Bose–Bose mixture on the chain of fused hexagons at filling 1 + 1

Each site of the infinite chain of fused hexagons (two legs ABAB…, with rungs between the A sites) holds any number of bosons a and b, with n = n_a + n_b. An A site (1/2 of all) has 2 leg bonds and 1 rung bond, and a B site has 2 leg bonds.
H = −Σ_leg K_ij − ½ Σ_rung K_ij + Σ u_i, with K_ij = a_i†a_j + b_i†b_j + h.c. and u = 2n_a(n_a − 1) + 2n_b(n_b − 1) + 8n_a n_b.
Bound e, the lowest energy per site at mean density ⟨n_a⟩ = 1 and ⟨n_b⟩ = 1.

Bounds and percentage ranges are rounded outwards (lower ends down, upper ends up). Gaps and other percentages come from the printed numbers.

Anderson's bound writes H as a sum of overlapping cluster Hamiltonians h, each at least its lowest level. A chemical potential handles the density: replacing u by v = u − 5n shifts e by −10. Each h conserves N = Σ n, so small N can be diagonalized (levels at or near the minimum are rounded down, to certified floors). For the tail of large N, h is bounded by a sum of one-site floors, since ±K_ij ≤ n_i + n_j, and minimizing over the composition gives u ≥ 2n² − 2n.
A leg bond, from A to B, has h = −K₁₂ + 0.4v₁ + ½v₂. For N = 0…6 the lowest levels, with their (N_a, N_b), are 0, −3.281 (1, 0), −5.802 (2, 0), −7.444 (3, 0), −8.2348 (4, 0), −8.149 (5, 0), −7.191 (6, 0). For whole n the floor is 0.8n² − 3.8n ≥ 2n − 10.4 on A and n² − 4.5n ≥ 2n − 10.5 on B, so h ≥ 2N − 20.9, which is at least −6.9 from N = 7 on.
A rung bond has h = −½K₁₂ + 0.2(v₁ + v₂). For N = 0…6 the lowest levels, with their (N_a, N_b), are 0, −1.5 (1, 0), −2.677 (2, 0), −3.462 (3, 0), −3.864 (4, 0), −3.8729 (5, 0), −3.49 (6, 0). For whole n the floor is 0.4n² − 1.9n ≥ n − 5.2 on each end, so h ≥ N − 10.4, which is at least −3.4 from N = 7 on.
So e ≥ 10 − 8.2348 + 1/4 × (−3.8729) ≥ 0.796.

For the star of bonds around an A site, let h be 0.98u − 4.35n at the centre, plus the mean of u − 4.23n − 2K over its 2 leg neighbours, plus 0.02u + 0.12n − 0.25K for its rung neighbour. For N = 0…10 the lowest levels, with their (N_a, N_b), are 0, −5.045 (1, 0), −8.4 (2, 0), −11.057 (3, 0), −12.946 (4, 0), −14.043 (5, 0), −14.47 (6, 0), −14.5746 (7, 0), −14.561 (8, 0), −14.452 (9, 0), −14.256 (10, 0), and none is below −13.976 from there to N = 17. For whole n the floor is 1.96n² − 8.56n ≥ 0.6n − 10.48 on the centre, n² − 4.115n ≥ 0.6n − 5.43 on each of 2 tips and 0.04n² − 0.17n ≥ 0.6n − 3.7 on one tip, so h ≥ 0.6N − 25.04, which is at least −14.24 from N = 18 on. The stars add up to H with u replaced by u − 4.23n, so e ≥ 8.46 + 1/2 × (−14.5746) ≥ 1.172.

Trial states bound e from above. The best Gutzwiller product of one-site states that was found without phase separation has a cell of 4 sites. On-site energy 5.25944 and hopping −3.31837 give e ≤ 1.942. Products of clusters of 2 sites, holding 1/2 of the leg bonds, give 1.863. Matrix-product states of bond dimension 2, 4 and 8 give 1.847, 1.752 and 1.739. Separating the species, each at density 2, in a matrix-product state, gives 1/2 × 1.366 + 1/2 × 1.366, or e ≤ 1.366.

In the table, a cluster's bonds first have equal weights within a class, each with its share of its ends. Then each u, n_a, n_b and bond gets its own weight. The chemical potential is optimized for every entry. Sectors up to the listed N (lower for a row's smaller clusters) are certified one by one, on symmetric states, which hold the lowest level by Perron–Frobenius. An asterisk means that the tail's floor is reached, so a higher N could do better. Gaps from the reweighted bounds to 1.366 are relative to T = 3.85, the size of the hopping energy in the phase-separated state.
clusters | sites | N ≤ | states in the largest sector | e ≥ (equal) | e ≥ (reweighted) | gap | seconds
bonds | 2, 2 | 18 | 100 | 0.799 | 0.799 | 15% | 2
pairs of adjacent bonds of one class + rung bonds | 3, 3, 2 | 11 | 300 | 1.032 | 1.053 | 8.1% | 2
stars | 4, 3 | 18 | 24650 | 1.130 | 1.180* | 4.8% | 72

For the stars, leaving the weights of n, of u or of the bonds unoptimized gives 1.138, 1.133 or 1.149. With all weights free, also making equivalent sites agree on every P(n) up to n = 5 gives 1.183. Thus 1.183 ≤ e ≤ 1.366, and the Gutzwiller bound is too high by 14% to 20% of T.

With the hopping scaled by s, using reweighted pairs of adjacent bonds of one class + rung bonds:
s | e ≥ | Gutzwiller e ≤
1/4 | 3.699 | 3.974
1/2 | 2.947 | 3.464
3/4 | 2.033 | 2.744
5/4 | 0.038 | 1.091
3/2 | −1.001 | 0.208
2 | −3.123 | −1.627
As e is concave in s, the true hopping energy at s = 1 is at least (−3.123 − 1.366)/1 = −4.489 and at most (1.366 − 2.947)/0.5 = −3.162.